Bound states of a waveguide dead end with one lead

· · · A · ·
B C D E · ·
· · F G H I
J K L · · ·
· · M N O ·
· · · ↓ · ·

A to O are unit squares. The arrow continues its row or column to infinity. With hard walls, bound the eigenvalues λₙ of −∇² below the continuum.

Bounds are rounded outwards (lower ones down, upper ones up). Gaps and binding energies come from the printed numbers.

The lead is 1 wide, so the continuum's edge is π² = 9.869604. Cutting off the lead and separating these pieces, with Neumann conditions on all sides that aren't entirely wall, can only lower any level that lies below the edge:

piece | size | hard on | levels/π²
A | 1×1 | left, right, top | too high: 1 + (1/2)² = 5/4
BC, JK | 2×1 | left, bottom, top | too high: (1/4)² + 1 = 17/16
DFLM | 1×4 | bottom, top | 0 + (1/4)² = 1/16; 0 + (1/2)² = 1/4; 0 + (3/4)² = 9/16; too high: 0 + 1 = 1
EG | 1×2 | bottom | 0 + (1/4)² = 1/16; 0 + (3/4)² = 9/16; too high: 1 + (1/4)² = 17/16
HI | 2×1 | right, bottom, top | too high: (1/4)² + 1 = 17/16
N | 1×1 | top | 0 + (1/2)² = 1/4; too high: 1 + (1/2)² = 5/4
O | 1×1 | right, bottom, top | too high: (1/2)² + 1 = 5/4

With six values below 1, at most six levels lie there. Hard walls around DEFG (2×2, with 1/2) prove at least one.

Cut each lead off. A hard wall at the cut raises the levels. A Robin wall with the coefficient κ = √(t − ε), where t is that lead's threshold, can only lower any level that lies below the energy ε. With ε at the edge, finite elements (Lehmann–Goerisch from below, Ritz from above) bracket the count:

lead kept, in widths | Robin levels ≥ | hard levels ≤ | count | time
0 | 4.123, 6.318, 7.840, 9.189, 9.880 | 4.124, 7.558, 9.191, 9.625, 10.54 | 4 | 0.4 s
1/2 | 4.123, 7.149, 8.072, 9.189, 9.890 | 4.124, 7.369, 8.547, 9.191, 9.960 | 4 | 0.4 s
3/2 | 4.123, 7.264, 8.222, 9.189, 9.890 | 4.124, 7.274, 8.258, 9.191, 9.913 | 4 | 0.4 s

Putting ε at each level gives the lower bounds below, and trial tails that decay at the rate κ give the upper ones. Binding is the edge minus the upper bound.

n | κ | lower | upper | binding/edge | gap/binding
1 | 2.396 | 4.12366 | 4.12370 | 58.2% | 0.00070%
2 | 1.612 | 7.26889 | 7.26932 | 26.3% | 0.017%
3 | 1.276 | 8.23952 | 8.23995 | 16.5% | 0.026%
4 | 0.824 | 9.19018 | 9.19033 | 6.88% | 0.022%

So exactly four levels lie below the edge. The maps give the trial probabilities in percent (uncertified), with the sign of ψ, or ± where both signs matter.

n = 1, with under 1% in the lead:
 ·  ·  · <1  ·  ·
<1  1 24 24  ·  ·
 ·  · 25 24  1 <1
<1 <1  1  ·  ·  ·
 ·  · <1 <1 <1  ·

n = 2, with 5% in the lead:
  ·   ·   ·  <1   ·   ·
 <1  <1  −1  −2   ·   ·
  ·   ·  +4  ±1  <1  <1
 <1  +7 +31   ·   ·   ·
  ·   · +22 +25  +2   ·

n = 3, with 12% in the lead:
  ·   ·   ·  +1   ·   ·
 <1  <1  +1  +5   ·   ·
  ·   ·  −9  ±1  <1  <1
 <1  −7 −22   ·   ·   ·
  ·   ·  ±3 +34  +5   ·

n = 4, with under 1% in the lead:
  ·   ·   ·  <1   ·   ·
 +1 +13 +32  ±4   ·   ·
  ·   ·  ±4 −32 −13  −1
 <1  <1  <1   ·   ·   ·
  ·   ·  <1  <1  <1   ·